Anticommutation bounds for the Kitaev model in a field on an 8-site fragment of the square lattice

With Pauli matrices X, Y, Z on 8 sites, H is the sum of
3XᵢXⱼ on i–j = 1–6, 2–7, 3–4
3YᵢYⱼ on i–j = 1–2, 3–8, 6–7
ZᵢZⱼ on i–j = 2–3, 5–6, 7–8
−2Zᵢ on every site
Bound its lowest eigenvalue E₀.

Bounds, including those on the stars' eigenvalues, are rounded outwards (lower ones down, upper ones up). Percentages come from the printed bounds.

The 17 terms alone give E₀ ≥ −6×3 − 3×1 − 8×2 = −37. If strings P anticommute in pairs, (Σ cP)² = Σ c². Split H into such groups, and add up their minima:
  3X₁X₆ + 3Y₆Y₇ − 2Z₆ ≥ −√22
  3X₂X₇ + 3Y₁Y₂ − 2Z₂ ≥ −√22
  3X₃X₄ + 3Y₃Y₈ − 2Z₃ ≥ −√22
  the 8 terms left, one by one, ≥ −13
So E₀ ≥ −3×√22 − 3×1 − 5×2 ≥ −27.072.

Halving some terms between two groups does better:
  1.5X₁X₆ + 1.5Y₁Y₂ − 2Z₁ ≥ −√8.5
  1.5X₁X₆ + 1.5Y₆Y₇ − 2Z₆ ≥ −√8.5
  1.5X₂X₇ + 1.5Y₁Y₂ − 2Z₂ ≥ −√8.5
  1.5X₂X₇ + 1.5Y₆Y₇ − 2Z₇ ≥ −√8.5
  1.5X₃X₄ + 1.5Y₃Y₈ − 2Z₃ ≥ −√8.5
  1.5X₃X₄ − 2Z₄ ≥ −2.5
  1.5Y₃Y₈ − 2Z₈ ≥ −2.5
  the 4 terms left, one by one, ≥ −5
So E₀ ≥ −5×√8.5 − 2×2.5 − 3×1 − 2 ≥ −24.578.

Or split H into stars, each with the field on a site and half of each of its bonds. Their lowest eigenvalues are at least −2.916 for {1,8}, −3.279 for {2,3,6,7} and −2.5 for {4,5}, so E₀ ≥ −23.948.

From above, take a stabilizer state with Z₁ = Z₂ = Z₃ = Z₄ = Z₅ = Z₈ = +1 and Y₆Y₇ = −1. Then Z₂Z₃ = Z₂·Z₃ = +1 (frustrated). The other 9 terms average 0, as each anticommutes with one of these (X₁X₆ with Z₁, X₂X₇ with Z₂, X₃X₄ with Z₃, Y₁Y₂ with Z₁, Y₃Y₈ with Z₃, Z₅Z₆ with Y₆Y₇, Z₇Z₈ with Y₆Y₇, Z₆ with Y₆Y₇, …). So E₀ ≤ −3 − 6×2 + 1 = −14.

Diagonalization certifies −20.04329 ≤ E₀ ≤ −20.04328. Relative to that upper bound, the groups are 23% off, the stars 19% and the stabilizer state 30%. A moment bound minimizes ⟨H⟩ requiring only ⟨O†O⟩ ≥ 0, for O in the span of 1 and:
  the 24 single Paulis (54 moments after symmetry): E₀ ≥ −23.799, 19% off
  the 17 terms, knowing only which anticommute (Lovász): E₀ ≥ −23.746, 18% off
  the terms, with their true products (118 moments): E₀ ≥ −20.237, 0.97% off
  + all strings on a site or bond (370 moments, 0.1 s): E₀ ≥ −20.0457, 0.012% off
  + products of touching terms (489 moments, 0.2 s): E₀ ≥ −20.04354, 0.0013% off
  + products of any two terms (1346 moments, 2 s): E₀ ≥ −20.04329, <0.001% off

Uncertified means of each type of term:
term | Lovász | last relaxation | a ground state
XX | −0.463 | −0.569 | −0.569
YY | −0.468 | −0.597 | −0.597
ZZ | −0.774 | 0.375 | 0.375
Z | 0.815 | 0.667 | 0.667